An organic radical with 24 nuclei, in a field

An electron spin 1/2 has H = 200 Sᶻ + Σ A S·I (model values, MHz) with 4 × ²H (I = 1, A = 40), 4 × ¹⁹F (I = 1/2, A = 20), 4 × ¹H (I = 1/2, A = 12), 2 × ¹H (I = 1/2, A = 6), 6 × ²H (I = 1, A = −15) and 4 × ¹⁹F (I = 1/2, A = −30). Bound the lowest energy E at M = Sᶻ + Σ Iᶻ = −21/2, 1/2 and 11/2.

Bounds are rounded outwards (lower ones down, upper ones up), and the pieces' minima and the coefficients in Hψ/ψ are rounded down. Gains and percentages come from the printed bounds.

A star of bonds has no sign problem, so by Perron–Frobenius each group's total spin K is maximal in the lowest state, K = (4, 2, 2, 1, 6, 2). Give each a piece A S·K + βSᶻ − μm, with m = Sᶻ + Kᶻ. These sum to H − μM if Σβ = 200 + 5μ, and then E ≥ μM + the sum of their minima. Their lower Breit–Rabi levels are −A/4 − μm − ½√(A²(K+½)² + 2Aβm + β²), or AK/2 ± β/2 − μm in the stretched states m = ±(K+½). With μ = 0, β = (98, 54, 33, 15, 0, 0) gives E ≥ −141.762 − 51.519 − 31.183 − 11.450 − 45.000 − 30.000 = −310.914 at every M.

Barta's bound is E ≥ min Hψ/ψ for any ψ > 0, with the off-diagonal elements made negative. View a group as 2K qubits with n up, and take ψ = Π zⁿ. To the diagonal energy, flip-flops add −Σ|A|z(2K − n)/2 with the electron up, and −Σ|A|n/(2z) with it down.

M = −21/2. The basis state Sᶻ = −1/2, Kᶻ = (3, −2, −2, −1, −6, −2) gives E ≤ −(200 + 40×3 − 20×2 − 12×2 − 6×1 + 15×6 + 30×2)/2 = −200. With μ = −12 the minima are:
  A = 40, β = 147, at m = 1/2: −10 + 6 − ½√(180² + 5880 + 147²) ≥ −126.362
  A = 20, β = 67.1, at m = −3/2: −5 − 18 − ½√(50² − 4026 + 67.1²) ≥ −50.279
  A = 12, β = 36, at m = −5/2 (stretched): 12 − 18 − 30 ≥ −36.000
  A = 6, β = −4, at m = −3/2 (stretched): 3 + 2 − 18 ≥ −13.000
  A = −15, β = −67.4, at m = −11/2: 3.75 − 66 − ½√(97.5² − 11121 + 67.4²) ≥ −89.306
  A = −30, β = −38.7, at m = −3/2: 7.5 − 18 − ½√(75² − 3483 + 38.7²) ≥ −40.665
So E ≥ −126.362 − 50.279 − 36.000 − 13.000 − 89.306 − 40.665 + 126 = −229.612. With z = (1.51, 0.43, 0.22, 0.0991, 0.184, 0.592), Hψ/ψ is at least:
  electron up, Σn = 6: −256.755 + 50.2n₁ + 14.3n₂ + 7.32n₃ + 3.297n₄ − 6.12n₅ − 6.12n₆, least at (0, 0, 0, 0, 6, 0): −293.475
  electron down, Σn = 7: −60 − 33.246n₁ − 33.256n₂ − 33.273n₃ − 33.273n₄ − 33.261n₅ − 10.338n₆, least at (0, 0, 4, 2, 1, 0): −292.899
So E ≥ −293.475 by Barta. Diagonalizing 991 states certifies [−222.388, −222.387], with ⟨Kᶻ⟩ ≈ (1.80, −1.31, −1.85, −0.99, −5.85, −1.89).

M = 1/2. The basis state Sᶻ = −1/2, Kᶻ = (4, 2, 2, 1, −6, −2) gives E ≤ −(200 + 40×4 + 20×2 + 12×2 + 6×1 + 15×6 + 30×2)/2 = −290. With μ = −2.7 the minima are:
  A = 40, β = 112.5, at m = 7/2: −10 + 9.45 − ½√(180² + 31500 + 112.5²) ≥ −138.895
  A = 20, β = 59.4, at m = 3/2: −5 + 4.05 − ½√(50² + 3564 + 59.4²) ≥ −49.921
  A = 12, β = 35.3, at m = 3/2: −3 + 4.05 − ½√(30² + 1270.8 + 35.3²) ≥ −28.178
  A = 6, β = 17.7, at m = −1/2: −1.5 − 1.35 − ½√(9² − 106.2 + 17.7²) ≥ −11.337
  A = −15, β = −26.5, at m = −13/2 (stretched): −45 + 13.25 − 17.55 ≥ −49.300
  A = −30, β = −11.9, at m = −3/2: 7.5 − 4.05 − ½√(75² − 1071 + 11.9²) ≥ −30.813
So E ≥ −138.895 − 49.921 − 28.178 − 11.337 − 49.300 − 30.813 − 1.35 = −309.794. With z = (1.5, 1.5, 1.5, 2.2, 1, 1), Hψ/ψ is at least:
  electron up, Σn = 17: −439.2 + 50n₁ + 25n₂ + 15n₃ + 9.6n₄, least at (0, 0, 0, 1, 12, 4): −429.6
  electron down, Σn = 18: −60 − 33.334n₁ − 16.667n₂ − 10n₃ − 4.364n₄, least at (8, 4, 4, 2, 0, 0): −442.068
So E ≥ −442.068 by Barta. Diagonalizing 6227 states certifies [−297.588, −297.587], with ⟨Kᶻ⟩ ≈ (3.95, 1.99, 1.99, 1.00, −5.96, −1.98).

M = 11/2. The basis state Sᶻ = −1/2, Kᶻ = (4, 2, 2, 1, −1, −2) gives E ≤ −(200 + 40×4 + 20×2 + 12×2 + 6×1 + 15×1 + 30×2)/2 = −252.5. With μ = 5 the minima are:
  A = 40, β = 23, at m = 7/2: −10 − 17.5 − ½√(180² + 6440 + 23²) ≥ −126.709
  A = 20, β = 28, at m = 3/2: −5 − 7.5 − ½√(50² + 1680 + 28²) ≥ −47.728
  A = 12, β = 16, at m = 3/2: −3 − 7.5 − ½√(30² + 576 + 16²) ≥ −31.309
  A = 6, β = 9, at m = 1/2: −1.5 − 2.5 − ½√(9² + 54 + 9²) ≥ −11.349
  A = −15, β = 114, at m = −3/2: 3.75 + 7.5 − ½√(97.5² + 5130 + 114²) ≥ −71.865
  A = −30, β = 35, at m = −5/2 (stretched): −30 − 17.5 + 12.5 ≥ −35.000
So E ≥ −126.709 − 47.728 − 31.309 − 11.349 − 71.865 − 35.000 + 27.5 = −296.46. With z = (1.6, 1.9, 3.9, 8.7, 4.9, 1.7), Hψ/ψ is at least:
  electron up, Σn = 22: −960.8 + 52n₁ + 29n₂ + 29.4n₃ + 29.1n₄ + 29.25n₅ + 10.5n₆, least at (0, 4, 0, 2, 12, 4): −393.6
  electron down, Σn = 23: −60 − 32.5n₁ − 15.264n₂ − 7.539n₃ − 3.345n₄ + 5.969n₅ + 6.176n₆, least at (8, 4, 4, 2, 5, 0): −388.057
So E ≥ −393.6 by Barta. Diagonalizing 4056 states certifies [−269.32, −269.31], with ⟨Kᶻ⟩ ≈ (3.80, 1.94, 1.96, 0.99, −1.11, −1.63).

Each bound's distance from the upper end of E's enclosure, relative to that end's gain below the basis state. The last two bounds optimize a log ψ that is quadratic in the n's:
M | gain | pieces | Barta | quadratic, lower | quadratic, upper
−21/2 | 22.387 | 32% | 318% | −223.41 (4.6%) | −222.351 (0.16%)
1/2 | 7.587 | 161% | 1904% | −302.21 (61%) | −297.574 (0.17%)
11/2 | 16.81 | 162% | 739% | −282.06 (76%) | −269.03 (1.7%)